How many s, p, d, f and g electrons does Bi¹⁵⁺ have?

The bismuth ion Bi¹⁵⁺ has 68 electrons and a fixed nucleus, with H = Σᵢ(−½∇ᵢ² − 83/rᵢ) + W (continuum, nonrelativistic, atomic units), where W sums 1/rᵢⱼ over 2278 pairs. Let n count the electrons with orbital angular momentum l. Bound ⟨n⟩ in an exact ground state, of energy E.

Bounds are rounded outwards (lower ones down, upper ones up). The gap and percentages come from the printed numbers.

The Hartree–Fock determinant [Xe] 4f¹⁴ ¹S gives E ≤ −20025. So for any number t, a lower bound L on H + tn gives, in the ground state, t⟨n⟩ ≥ L − E ≥ L + 20025. Smearing the 68 electrons to Gaussians of width s lowers their repulsion, and their difference from a screening charge (charges q shaped like exp(−r²/a²)) has a positive Coulomb energy. Dropping that square gives Onsager's inequality W ≥ Σᵢu(rᵢ) − D, with u(r) = maxₛ[Σq erf(r/√(a² + s²))/r − 1/(√(2π)s)] and D = ΣΣqq′/√(π(a² + a′²)). That leaves independent electrons, whose lowest levels we add up. At t = 0, (q, a) = (3.4, 0.024), (13.6, 0.088), (28.9, 0.26), (21.9, 0.57) gives D ≤ 7130.17 (the unrounded sum of self-energies near 192, 839, 1282, 336 and cross terms near 572, 425, 147, 1616, 583, 1140). At a few radii, with one term for each Gaussian and the smeared electron's self-energy last, adding the terms as rounded:

r | best s | u(r) | screened charge 83 − ru
0.01 | 0.013 | 135 + 172 + 125 + 43 − 31 = 444 | 78.6
0.03 | 0.018 | 96 + 165 + 125 + 43 − 22 = 407 | 70.8
0.1 | 0.037 | 34.0 + 117.2 + 118.4 + 42.8 − 10.8 = 301.6 | 52.8
0.3 | 0.087 | 11.3 + 45.3 + 84.6 + 39.3 − 4.6 = 175.9 | 30.2
1 | 0.34 | 3.40 + 13.60 + 28.87 + 21.17 − 1.17 = 65.87 | 17.1

Lower bounds on the filled levels of −½∇² − 83/r + u are 1s² −3015.72, 2s² −523.73, 2p⁶ −506.76, 3s² −135.85, 3p⁶ −127.37, 3d¹⁰ −111.09, 4s² −40.13, 4p⁶ −36.28, 4d¹⁰ −29.05, 4f¹⁴ −19.14, 5s² −15.59, 5p⁶ −14.10, so E ≥ −13238.46 − 7130.17 ≥ −20369. That gap, 344 or 1.7% of the upper bound's size, gets divided by t, so t can't be small, while a large t distorts the atom.

The term tn shifts every level of one l by t, so t > 0 bounds the count from below and t < 0 from above. Each time the screening is refitted and the levels are refilled. An l that the determinant leaves empty is only lowered. The table has the best t tried from a round series, and, if that gives information, a smaller and a larger one.

l | t | L | count
s | 200 | −19247 | ≥ 3.8
s | 500 | −18047 | ≥ 3.9
s | 1000 | −16995 | ≥ 3.0
s | −20 | −20634 | ≤ 30.5
s | −50 | −21354 | ≤ 26.6
s | −100 | −23258 | ≤ 32.4
p | 50 | −19588 | ≥ 8.7
p | 100 | −18988 | ≥ 10.3
p | 200 | −18210 | ≥ 9.0
p | −20 | −20898 | ≤ 43.7
p | −50 | −22051 | ≤ 40.6
p | −100 | −24572 | ≤ 45.5
d | 50 | −19634 | ≥ 7.8
d | 100 | −19134 | ≥ 8.9
d | 200 | −18879 | ≥ 5.7
d | −20 | −20946 | ≤ 46.1
d | −50 | −22191 | ≤ 43.4
d | −100 | −24674 | ≤ 46.5
f | 3000 | −20189 | ≥ −0.1 (no information)
f | −15 | −20649 | ≤ 41.6
f | −30 | −21021 | ≤ 33.2
f | −70 | −22513 | ≤ 35.6
g | −15 | −20416 | ≤ 26.1
g | −30 | −20667 | ≤ 21.4
g | −70 | −21946 | ≤ 27.5

With the s levels lowered by 50, (q, a) = (4, 0.027), (17.2, 0.1), (27.6, 0.33), (16.4, 3.2) gives D ≤ 5331.59 and, per electron, the lower bounds 1s² −3102.28, 2s² −609.05, 2p⁶ −541.89, 3s² −220.45, 3p⁶ −162.09, 3d¹⁰ −146.12, 4s² −117.78, 5s² −83.91, 6s² −69.49, 4p⁶ −63.98, 7s² −62.04, 8s² −57.81, 4d¹⁰ −57.00, 9s² −55.30, 10s² −53.78, 11s² −52.84, 12s² −52.21, 13s² −51.78, 14s² −51.47, 15s² −51.23, so H + tn ≥ −16021.80 − 5331.59 ≥ −21354. Compared with t = 0, the filling has 2 more in 6s, 2 more in 7s, 2 more in 8s, 2 more in 9s, 2 more in 10s, 2 more in 11s, 2 more in 12s, 2 more in 13s, 2 more in 14s and 2 more in 15s, with 14 fewer in 4f and 6 fewer in 5p. Hence the s count is ≤ (−21354 + 20025)/(−50) ≤ 26.6.

With the d levels raised by 100, (q, a) = (3.1, 0.023), (10.1, 0.077), (26.9, 0.21), (27.6, 0.66) gives D ≤ 6615.13 and, per electron, the lower bounds 1s² −3027.83, 2s² −535.05, 2p⁶ −518.31, 3s² −145.24, 3p⁶ −136.89, 4s² −47.22, 4p⁶ −43.39, 4f¹⁴ −26.38, 3d¹⁰ −20.98, 5s² −18.27, 5p⁶ −16.64, 5f¹⁰ −10.08, so H + tn ≥ −12518.52 − 6615.13 ≥ −19134. Compared with t = 0, the filling has 10 more in 5f, with 10 fewer in 4d. Hence the d count is ≥ (−19134 + 20025)/100 ≥ 8.9.

With the g levels lowered by 30, (q, a) = (3.9, 0.026), (16.4, 0.098), (25.8, 0.31), (21.1, 0.85) gives D ≤ 6183.60 and, per electron, the lower bounds 1s² −3036.11, 2s² −544.12, 2p⁶ −527.00, 3s² −155.00, 3p⁶ −146.66, 3d¹⁰ −130.83, 4s² −52.89, 4p⁶ −49.09, 4d¹⁰ −42.08, 5g¹⁸ −38.87, 6g⁴ −35.31, so H + tn ≥ −14482.74 − 6183.60 ≥ −20667. Compared with t = 0, the filling has 18 more in 5g and 4 more in 6g, with 14 fewer in 4f, 2 fewer in 5s and 6 fewer in 5p. Hence the g count is ≤ (−20667 + 20025)/(−30) ≤ 21.4.

Taking the best rows, and that each count lies between 0 and 68:

l | determinant | certified
s | 2 + 2 + 2 + 2 + 2 | 3.9 to 26.6
p | 6 + 6 + 6 + 6 | 10.3 to 40.6
d | 10 + 10 | 8.9 to 43.4
f | 14 | 0.0 to 33.2
g | 0 | 0.0 to 21.4

The lower bounds account for 23.1 of the 68 electrons, or 34%. The table shows a positive mean count for s, p and d, and leaves that open for f and g.